Building a superpotential for an ion with a frozen exponential core, one function at a time

In the continuum in three dimensions, H = −½∇² + V(r) in atomic units, with V(r) = −3/r − 2(1/r + 6)e^(−12r). Bound the lowest level E with ℓ = 0 and with ℓ = 1 by factorizing H. Errors are relative to the binding energy.

Bounds are rounded outwards (lower ones down, upper ones up). Errors come from the printed numbers, unless stated otherwise.

For ℓ = 0 and any φ(r), let A = d/dr − 1/r + φ. On reduced radial functions H = ½A†A + L, where L = V + ½(φ′ + 2φ/r − φ²), so E ≥ inf L (Barta), as A†A ≥ 0. If the solution of Au = 0 has a finite norm and energy, it gives the upper bound ⟨L⟩. Maximizing inf L is a convex problem. Of 27 candidate terms, each step adds the one that does best and can be rounded and proved in interval arithmetic, with near ties going to the shorter formula. A few of the others, picked by rank, are compared with it, using unrounded and uncertified optima. The tables give each step's bounds, L at a few radii, and the time to round and prove the lower bound. Errors are measured from the middle of the node count's interval.

1. Alone, 1/(1 + r) leaves an error of 8.6%. Using e^(−r) instead would make it 1.7 times as large, and using 1/√r instead would make it 12 times as large. With φ = 5.03/(1 + r), L = −3/r + 5.03/(r(1 + r)) − 15.16545/(1 + r)² − 2e^(−12r)/r − 12e^(−12r) ≥ −6.61, tightest at r ≈ 0.26. Here u = r (1 + r)^(−5.03).
2. Adding e^(−r) removes 77% of the error. That gain would be 47% as large with r/√(1 + r²), 28% with r e^(−r) and under 1% with 1/r. With φ = 13/(1 + r) − 7.969e^(−r), L = −3/r + 13/(r(1 + r)) − 91/(1 + r)² − 7.969e^(−r)/r + 3.9845e^(−r) + 103.597e^(−r)/(1 + r) − 31.7524805e^(−2r) − 2e^(−12r)/r − 12e^(−12r) ≥ −6.21, tightest at r ≈ 0.43. Here u = r (1 + r)⁻¹³ exp(−7.969e^(−r)).
3. Adding e^(−5r) removes 71% of the error. That gain would be about as large with r/√(0.04 + r²), 96% with 1/(0.5 + r) and 23% with 1/r. With φ = 14/(1 + r) − 9.1e^(−r) + 0.201e^(−5r), L = −3/r + 14/(r(1 + r)) − 105/(1 + r)² − 9.1e^(−r)/r + 4.55e^(−r) + 127.4e^(−r)/(1 + r) − 41.405e^(−2r) + 0.201e^(−5r)/r − 0.5025e^(−5r) − 2.814e^(−5r)/(1 + r) + 1.8291e^(−6r) − 0.0202005e^(−10r) − 2e^(−12r)/r − 12e^(−12r) ≥ −6.124, tightest at r ≈ 0.082, 0.38 and 1.3.
4. Adding r/(0.01 + r²) removes 42% of the error. That gain would be 69% as large with 1/(0.5 + r). With φ = 14.02/(1 + r) − 9.18e^(−r) + 0.172e^(−5r) + 0.0118r/(0.01 + r²), φ′ = −14.02/(1 + r)² + 9.18e^(−r) − 0.86e^(−5r) − 1.18(1 + 10r)(10r − 1)/(1 + 100r²)² and L ≥ −6.109, tightest at r ≈ 0.11 and 0.32.
5. Adding 1/(0.5 + r) removes 67% of the error. That gain would be 87% as large with r e^(−r²). With φ = 16.4/(1 + r) − 6.8e^(−r) + 1.689e^(−5r) + 0.012r/(0.01 + r²) − 3.1412/(0.5 + r), φ′ = −16.4/(1 + r)² + 6.8e^(−r) − 8.445e^(−5r) − 1.2(1 + 10r)(10r − 1)/(1 + 100r²)² + 3.1412/(0.5 + r)² and L ≥ −6.0952, tightest at r ≈ 0.12, 0.39 and 0.84.

A validated node count gives −6.0884180 < E < −6.0884179.
step | lower | error | upper | error | L(0.04) | L(0.16) | L(0.34) | L(0.61) | L(1) | time
1 | −6.61 | 8.6% | −5.89 | 3.3% | −6.47 | −6.51 | −6.53 | −5.66 | −4.28 | 30 ms
2 | −6.21 | 2.0% | −6.08790 | 0.0085% | −6.19 | −5.93 | −6.18 | −6.14 | −5.96 | 50 ms
3 | −6.124 | 0.58% | −6.088369 | 0.00080% | −5.725 | −6.064 | −6.121 | −6.087 | −6.101 | 0.1 s
4 | −6.109 | 0.34% | −6.088378 | 0.00066% | −6.087 | −6.097 | −6.108 | −6.051 | −6.073 | 0.2 s
5 | −6.0952 | 0.11% | −6.088376 | 0.00069% | −6.0271 | −6.0900 | −6.0938 | −6.0909 | −6.0875 | 0.3 s

Refitting without one term multiplies the final unrounded error by 36 (1/(1 + r)), 4.9 (e^(−r)), 3.4 (e^(−5r)), 3.6 (r/(0.01 + r²)) and 2.9 (1/(0.5 + r)). At step 5 the dual optimum (uncertified), the lowest-energy distribution that these terms can't rule out, puts probabilities 0.004, 0.269, 0.584 and 0.143 at r ≈ 0.0173, 0.125, 0.390 and 0.855. Its ⟨r⟩ ≈ 0.384 and ⟨V⟩ ≈ −14.3 compare with the true 0.384 and −14.4.

For ℓ = 1, L = V + ½(φ′ + 4φ/r − φ²).

1. Alone, 1/(2 + r) leaves an error of 21%. Using e^(−0.2r) instead would make it 1.3 times as large, and using 1/√r instead would make it 1.5 times as large. With φ = 5/(2 + r), L = −3/r + 10/(r(2 + r)) − 15/(2 + r)² − 2e^(−12r)/r − 12e^(−12r) ≥ −1.37, tightest at r ≈ 1.2. Here u = r² (2 + r)⁻⁵.
2. Adding r e^(−2r) removes 77% of the error. That gain would be 90% as large with r/(0.25 + r²). With φ = 6.4/(2 + r) − 4.26r e^(−2r), L = −3/r + 12.8/(r(2 + r)) − 23.68/(2 + r)² − 10.65e^(−2r) + 4.26r e^(−2r) + 27.264r e^(−2r)/(2 + r) − 9.0738r²e^(−4r) − 2e^(−12r)/r − 12e^(−12r) ≥ −1.186, tightest at r ≈ 0.75 and 1.8. Here u = r² (2 + r)^(−6.4) exp(−1.065e^(−2r) − 2.13r e^(−2r)).
3. Adding r/√(25 + r²) removes 61% of the error. That gain would be 89% as large with e^(−0.5r). With φ = 5/(2 + r) − 2.2r e^(−2r) + 0.91r/√(25 + r²), φ′ = −5/(2 + r)² + 2.2(2r − 1)e^(−2r) + 22.75/(25 + r²)^(3/2) and L ≥ −1.153, tightest at r ≈ 0.81 and 2.0.

A validated node count gives −1.131647 < E < −1.131646.
step | lower | error | upper | error | L(0.3) | L(0.92) | L(1.5) | L(2.4) | L(4) | time
1 | −1.37 | 21% | −1.03 | 9.0% | 1.15 | −1.30 | −1.32 | −1.08 | −0.75 | 20 ms
2 | −1.186 | 4.8% | −1.116 | 1.4% | 0.127 | −1.172 | −1.176 | −1.146 | −0.866 | 80 ms
3 | −1.153 | 1.9% | −1.13084 | 0.071% | −0.434 | −1.149 | −1.144 | −1.144 | −1.053 | 0.1 s

At step 2 the dual optimum (uncertified), the lowest-energy distribution that these terms can't rule out, puts probabilities 0.286 and 0.714 at r ≈ 0.736 and 1.83. Its ⟨r⟩ ≈ 1.52 and ⟨V⟩ ≈ −2.34 compare with the true 1.65 and −2.28.

These factorizations alone put the excitation energy between 4.935 and 4.965.